Spectral gap of a quantum graph with twelve vertices and twelve wires

The wires are AB, AF, CE, CJ, EF of length 1; EG, GH, GL of length 2; AI, BC, BD, FK of length 4. The Hamiltonian is −d²/dx², with ψ continuous and outgoing slopes that add up to zero at each vertex, so λ₁ = 0. Bound the gap λ₂. How far does it fall when a wire is cut at its midpoint?

Bounds are rounded outwards (lower ones down, upper ones up). Percentages and ratios come from the printed bounds.

Cutting AI, BD, CJ, EG, FK, GH or GL disconnects the graph, so rearrangement compares it only with an interval of the same length 27 (Nicaise): λ₂ ≥ π²/729 ≥ 0.0135.

From above, take ψ linear on each wire, with A = −2, B = −3, C = 1, D = −6, E = 2, F = 0, G = 7, H = 8, I = −4, J = 1, K = −1, L = 8.

wire | ℓ | ∫ψ′² | ∫ψ | ∫ψ²
AB | 1 | 1 | −5/2 | 19/3
AF | 1 | 4 | −1 | 4/3
AI | 4 | 1 | −12 | 112/3
BC | 4 | 4 | −4 | 28/3
BD | 4 | 9/4 | −18 | 84
CE | 1 | 1 | 3/2 | 7/3
CJ | 1 | 0 | 1 | 1
EF | 1 | 4 | 1 | 4/3
EG | 2 | 25/2 | 9 | 134/3
FK | 4 | 1/4 | −2 | 4/3
GH | 2 | 1/2 | 15 | 338/3
GL | 2 | 1/2 | 15 | 338/3
all | 27 | 31 | 3 | 1243/3

With its mean removed, λ₂ ≤ 31/(1243/3 − 3²/27) = 31/414 ≤ 0.07488.

On all such functions, ∫ψ′² − 0.072∫ψ² has the diagonal (2.106, 1.284, 2.106, 0.154, 2.404, 2.106, 1.356, 0.452, 0.154, 0.976, 0.154, 0.452) and the off-diagonals −1.012 for ℓ = 1, −0.524 for ℓ = 2 and −0.298 for ℓ = 4. Of its pivots 2.11, 0.798, 1.99, 0.036, 1.80, −0.791, 1.41, 0.258, 0.376, 0.533, 0.142, 0.015, one is negative, so these functions' gap exceeds 0.072. The rest of a general ψ vanishes at the vertices, adds its energy without a cross term, and costs at least π²/16. By Cauchy–Schwarz, 1/λ₂ ≤ 1/0.072 + 16/π², so λ₂ ≥ 0.06447. Dividing the wires into equal elements, the same two arguments give:

length | nodes | lower | upper | width/upper | time
1 | 27 | 0.07081 | 0.07133 | 0.73% | 2 ms
1/2 | 54 | 0.07088 | 0.07101 | 0.18% | 3 ms
1/4 | 108 | 0.070899 | 0.070931 | 0.045% | 9 ms
1/8 | 216 | 0.0709032 | 0.0709113 | 0.011% | 40 ms

On a wire of length ℓ, a solution of energy k² is fixed by its end values, which allows an exact count. The number of levels below k² is Σ⌊kℓ/π⌋ plus the number of negative Gaussian pivots of the vertex matrix with diagonal Σ cot kℓ and off-diagonals −1/sin kℓ.

Here every kℓ is below π, so only the pivots count.

k | pivots, A to L | count
0.26627 | 7.89, 2.94, 7.44, 0.083, 6.47, −7.95, 4.94, 0.912, 1.11, 1.86, 0.480, 0.00013 | 1
0.26628 | 7.89, 2.94, 7.44, 0.083, 6.47, −7.96, 4.94, 0.912, 1.11, 1.86, 0.480, −8.5×10⁻⁶ | 2

The count alone gives 0.0708997 ≤ λ₂ ≤ 0.0709051, and its lower bound is 5.3 times the first one. The elements' best lower bound is sharper, so in all 0.0709032 ≤ λ₂ ≤ 0.0709051.

A cut only removes a constraint, so it cannot raise λ₂. The same count is repeated for each wire that lies on a loop.

cut | trial ψ at its vertices | new λ₂ ≥ | new λ₂ ≤ | change of midpoint
BC | −3, 1 | 0.051868 | 0.051869 | −27%
AF | −2, 0 | 0.027565 | 0.027566 | −61%
EF | 2, 0 | 0.027350 | 0.027351 | −61%
AB | −2, −3 | 0.034686 | 0.034687 | −51%
CE | 1, 2 | 0.045293 | 0.045294 | −36%

Among these, the largest fall is 61%, for EF.